Smearing bounds for an electron gas in three bands

Point charges Z fill space on a rigid background of charge density −3/(4πr_s³), with Coulomb forces, in Hartree units. We bound the ground-state energy per particle, ε, at r_s = 0.1, 1, 8 and 50.

Species | Fixed share | Z | Principal masses | Statistics
A | 0.3 | 1 | 1, 1, 5 | Fermi, twelve flavours
B | 0.4 | 1 | 3, 3, 6 | Fermi, eight flavours
C | 0.3 | 1 | 8, 8, 160 | Fermi, two flavours

Bounds are rounded outwards (lower ones down, upper ones up), and each species' trial energy is rounded up. Gaps come from the printed numbers.

Following Lieb and Narnhofer, smear each charge over a radius R, with a share Q(y) of it within yR. By Newton's theorem that lowers the repulsion, and with the self-energies Z²α/R added the electrostatic energy is positive. Here α = (1 + ∫₀¹Q²/y² dy)/2. The background costs ZβR²/(2r_s³) more, with β = ∫₀¹y² dQ. The best R = r_s∛(Zα/β) bounds the potential energy by −cZ^(5/3)/r_s, where c = (3/2)∛(α²β).

(a) The density ∝ y(1 − y³)² has Q = (35/9)y⁴ − (40/9)y⁷ + (14/9)y¹⁰, so Q²/y² = (1225/81)y⁶ − (2800/81)y⁹ + (860/27)y¹² − (1120/81)y¹⁵ + (196/81)y¹⁸. Then 2α = 1 + 175/81 − 280/81 + 860/351 − 70/81 + 196/1539 = 350/247, and β = 70/27 − 280/81 + 35/27 = 35/81. So ∛(α/β) = 1.179 and c ≤ 0.9013.

(b) The density ∝ y²(1 − y²)³ has Q = (231/16)y⁵ − (495/16)y⁷ + (385/16)y⁹ − (105/16)y¹¹, so Q²/y² = (53361/256)y⁸ − (114345/128)y¹⁰ + (422895/256)y¹² − (107415/64)y¹⁴ + (252175/256)y¹⁶ − (40425/128)y¹⁸ + (11025/256)y²⁰. Then 2α = 1 + 5929/256 − 10395/128 + 422895/3328 − 7161/64 + 252175/4352 − 40425/2432 + 525/256 = 6314/4199, and β = 165/16 − 385/16 + 315/16 − 1155/208 = 5/13. So ∛(α/β) = 1.250 and c ≤ 0.9020.

(c) The density ∝ y²(1 + 5y)(1 − y)² has Q = (56/11)y⁵ + (140/11)y⁶ − (360/11)y⁷ + (175/11)y⁸, so Q²/y² = (3136/121)y⁸ + (15680/121)y⁹ − (20720/121)y¹⁰ − (81200/121)y¹¹ + (178600/121)y¹² − (126000/121)y¹³ + (30625/121)y¹⁴. Then 2α = 1 + 3136/1089 + 1568/121 − 20720/1331 − 20300/363 + 178600/1573 − 9000/121 + 6125/363 = 215276/155727, and β = 40/11 + 105/11 − 280/11 + 140/11 = 5/11. So ∛(α/β) = 1.150 and c ≤ 0.9017.

The uniform ball has α = β = 3/5 and c = 9/10, the best of these. Ideal Fermi seas, with the masses' geometric mean, bound the kinetic energy by (0.3 × 0.087700 + 0.4 × 0.062981 + 0.3 × 0.022803)/r_s² = 0.058343/r_s². From above, fermions take the best of a Fermi sea, a polarized one and a polarized determinant of Gaussians on a bcc lattice. The species are either mixed but independent, or apart in neutral domains, and the table has each one's energy per particle.

r_s | 0.1 | 1 | 8 | 50
ε ≥, (a) | −3.179 | −0.8430 | −0.1118 | −0.01801
ε ≥, (b) | −3.186 | −0.8437 | −0.1119 | −0.01802
ε ≥, (c) | −3.183 | −0.8434 | −0.1119 | −0.01802
ε ≥, uniform balls | −3.166 | −0.8417 | −0.1116 | −0.01798
A mixed | 7.173 (sea) | −0.0720 (sea) | −0.0440 (crystal) | −0.01000 (crystal)
B mixed | 4.194 (sea) | −0.1689 (polarized) | −0.0604 (crystal) | −0.01178 (crystal)
C mixed | −0.289 (sea) | −0.3606 (crystal) | −0.0643 (crystal) | −0.01131 (crystal)
ε ≤, mixed | 3.743 | −0.1973 | −0.0566 | −0.01110
A apart | 17.184 (sea) | −0.0429 (sea) | −0.0556 (crystal) | −0.01428 (crystal)
B apart | 8.746 (sea) | −0.1695 (sea) | −0.0770 (crystal) | −0.01568 (crystal)
C apart | 1.251 (sea) | −0.4607 (crystal) | −0.0926 (crystal) | −0.01667 (crystal)
ε ≤, apart | 9.029 | −0.2188 | −0.0752 | −0.01555
best gap/(0.9/r_s) | 77% | 69% | 32% | 14%